13 repelling beads joined by 14 springs

Classical beads a to m move in three dimensions. Each of the springs ab, al, bc, bd, de, dh, dk, ef, ej, fg, gh, hi, kl, km has the energy r²/2, and each of the 78 pairs of beads adds 1/r, r being their distance. Springs can cross. Enclose the lowest energy E₀.

Bounds are rounded outwards (lower ones down, upper ones up), the best c down, and energies in other dimensions up. Gaps come from the printed bounds.

For any w > 0, 1/r ≥ m(w) − wr²/2 with m = (3/2)w^(1/3), and equality at w = 1/r³. Giving each pair a weight w leaves Σ m(w) plus a quadratic form in the positions, with the matrix Ω = L − L(w), where L is the springs' graph Laplacian and L(w) that of the weights. So Ω ⪰ 0 proves E₀ ≥ Σ m(w).

Equal weights. The degrees are 2, 3, 1, 4, 3, 2, 2, 3, 1, 1, 3, 2, 1, and det(λ − L) = λ(λ − 1)²(λ² − 4λ + 1)(λ² − 8λ + 13)(λ³ − 7λ² + 13λ − 5)². Its lowest nonzero root, 0.26795, must cover the eigenvalue 13w of L(w), so w = 0.02061 (rounded down) and E₀ ≥ 32.07.

Paths. There are 14, 22, 24, 18 pairs at graph distances D = 1, 2, 3, 4. Try w = c/D³. By Cauchy–Schwarz a pair's r² is at most D times the sum of r² along a shortest path, so it loads each spring there by c/D², shared equally among such paths. The loads, divided by c, are
bd de dh dk: 1 + 5/4 + 10/9 + 9/16 = 3.9236
ab ef gh kl: 1 + 3/4 + 3/9 + 4/16 = 2.3333
bc ej hi km: 1 + 2/4 + 4/9 + 5/16 = 2.2569
al fg: 1 + 2/4 + 2/9 = 1.7222
Loads up to 1 keep Ω ⪰ 0, so c ≈ 0.2549. The unrounded c gives m ≈ 0.9510, 0.4755, 0.3170, 0.2378 and E₀ ≥ 35.66. Testing Ω directly allows c = 0.3549, for 39.82.

Free weights. E is convex in the Gram matrix of the beads, so its minimum in 12 dimensions is easy to find, and its unrounded distances give the best w, here rounded down.
pairs | D | r | w | m
ab ef gh kl | 1 | 1.318 | 0.436 | 1.13742
al fg | 1 | 1.181 | 0.607 | 1.27005
bc ej hi km | 1 | 1.302 | 0.452 | 1.15116
bd de dh dk | 1 | 1.767 | 0.181 | 0.84850
ac fj gi lm | 2 | 2.044 | 0.117 | 0.73365
ad df dg dl | 2 | 2.576 | 0.0584 | 0.58196
ak bl eg fh | 2 | 2.121 | 0.104 | 0.70540
be bh ek hk | 2 | 3.123 | 0.0328 | 0.48016
bk eh | 2 | 2.340 | 0.078 | 0.64090
cd di dj dm | 2 | 2.930 | 0.0397 | 0.51171
ae ah bf bg el fk gk hl | 3 | 4.050 | 0.015 | 0.36993
am cl fi gj | 3 | 3.151 | 0.0319 | 0.47572
bi bj ce ch em hm ik jk | 3 | 4.003 | 0.0155 | 0.37400
bm ck ei hj | 3 | 3.619 | 0.0211 | 0.41449
af ag fl gl | 4 | 5.084 | 0.0076 | 0.29491
ai aj cf cg fm gm il jl | 4 | 4.836 | 0.00884 | 0.31015
ci cj im jm | 4 | 4.741 | 0.00938 | 0.31634
cm ij | 4 | 4.872 | 0.00864 | 0.30780
Ω has the diagonal 0.583, 1.601, 0.262, 2.884, 1.601, 0.583, 0.583, 1.601, 0.262, 0.262, 1.601, 0.583, 0.262, and exact elimination finds only the positive pivots 0.583, 1.06, 0.06, 0.955, 1.16, 0.361, 0.194, 0.353, 0.01, 0.003, 0.04, 0.004. So E₀ ≥ 43.475. Weights of 14 digits (0.02 s) give 43.507242, and with the best of 150 descents in 3D,
43.507242 ≤ E₀ ≤ 43.507243.

Relative to the upper bound, the gap is 26% with equal weights, 18% with paths, 8.5% with the best c and under 0.0001% with free weights. The relaxed optimum spans 3 dimensions (numerically), with Σx² = 42.8, 15.3, 15.3 along its principal axes. The best energies found in 1D (57.8610) and in 2D (43.7358) obey the same bound.